The transverse-field Ising model on an open chain of 15, at Γ = 1

With Pauli matrices on 15 sites, H = C − Γ Σ Xᵢ and C = Σ J ZᵢZⱼ over 14 bonds:
J = 1 on 1–2, 2–3, 3–4, 4–5, 5–6, 6–7, 7–8, 8–9, 9–10, 10–11, 11–12, 12–13, 13–14, 14–15
Bound the lowest energy E₀.

Bounds are rounded outwards (lower ones down, upper ones up), and the values g(b) are rounded down before they are summed. Errors come from the printed bounds.

C is least, −14, in 2 configurations, such as {2,4,6,8,10,12,14} down. So −14 − 15×1 = −29 ≤ E₀ ≤ −15, the energy with every X = 1. Give each site half of its bonds' energy, of size at most ½Σ|J|. Xᵢ anticommutes with that, so E₀ ≥ −2×√(1² + 0.5²) − 13×√(1² + 1²) ≥ −20.621.

No off-diagonal element is positive, so E₀ ≥ min Hψ/ψ over configurations, for any ψ > 0 (Barta). Take ψ = r^(C/2) with r = 0.642. If flipping site i raises C by 2bᵢ, then Hψ/ψ = Σ g(bᵢ) with g(b) = −b/2 − 0.642ᵇ, which is at least −1.413 at b = 2, −1.142 at 1, −1 at 0, −1.058 at −1, −1.427 at −2. The worst configuration at each value of C:
C | configurations | down spins of the worst | Hψ/ψ
−14 | 2 | {2,4,6,8,10,12,14} | 13g(2) + 2g(1) ≥ −20.653
−12 | 28 | {1,3,5,7,9,11,13} | 12g(2) + g(1) + g(0) + g(−1) ≥ −20.156
−10 | 182 | {2,4,6,8,10,12} | 11g(2) + g(1) + g(0) + g(−1) + g(−2) ≥ −20.17
−8 | 728 | {1,3,5,7,9,11} | 10g(2) + g(1) + g(0) + g(−1) + 2g(−2) ≥ −20.184
−6 | 2002 | {2,4,6,8,10} | 9g(2) + g(1) + g(0) + g(−1) + 3g(−2) ≥ −20.198
−4 | 4004 | {1,3,5,7,9} | 8g(2) + g(1) + g(0) + g(−1) + 4g(−2) ≥ −20.212
−2 | 6006 | {2,4,6,8} | 7g(2) + g(1) + g(0) + g(−1) + 5g(−2) ≥ −20.226
0 | 6864 | {1,3,5,7} | 6g(2) + g(1) + g(0) + g(−1) + 6g(−2) ≥ −20.24
2 | 6006 | {2,4,6} | 5g(2) + g(1) + g(0) + g(−1) + 7g(−2) ≥ −20.254
4 | 4004 | {1,3,5} | 4g(2) + g(1) + g(0) + g(−1) + 8g(−2) ≥ −20.268
6 | 2002 | {2,4} | 3g(2) + g(1) + g(0) + g(−1) + 9g(−2) ≥ −20.282
8 | 728 | {1,3} | 2g(2) + g(1) + g(0) + g(−1) + 10g(−2) ≥ −20.296
10 | 182 | {2} | g(2) + g(1) + g(0) + g(−1) + 11g(−2) ≥ −20.31
12 | 28 | {1} | g(1) + g(0) + g(−1) + 12g(−2) ≥ −20.324
14 | 2 | {} | 2g(−1) + 13g(−2) ≥ −20.667
So Barta's bound is E₀ ≥ −20.667.

The eigenvector certifies −18.74367 ≤ E₀ ≤ −18.74366. It has mean X ≈ 0.71, and weight ≈ 0.086 on the 2 minima of C. Optimized Barta and Rayleigh bounds, with sizes counted after symmetry, and errors from that upper end relative to the 3.74366 that it gains below −15:
  log ψ ∝ C (1 parameter): −20.645 (51%) and −18.482 (7.0%)
  a weight per bond (7 parameters): −20.584 (49%) and −18.484 (6.9%)
  + ZᵢZⱼ at distance 2 (14 parameters, 0.4 s): −19.465 (19%) and −18.670 (2.0%)
  + all ZᵢZⱼ (56 parameters, 6 s): −19.044 (8.0%) and −18.731 (0.34%)
Minimizing ⟨H⟩ subject only to ⟨O†O⟩ ≥ 0 needs no enumeration. It gives −19.178 (12%; 176 moments) with O spanned by 1 and single Paulis, −19.178 (12%; 309 moments) with bond ZZ too and −18.815 (1.9%; 1615 moments, 2 s) with all bond strings.

The two simple lower bounds at other fields, each retuned:
Γ | anticommutation ≥ | r | Barta ≥ | E₀ ≤
0.25 | −14.52 | 0.347 | −14.57 | −14.26
3 | −47.20 | 0.849 | −47.21 | −46.17
10 | −150.68 | 0.9513 | −150.68 | −150.35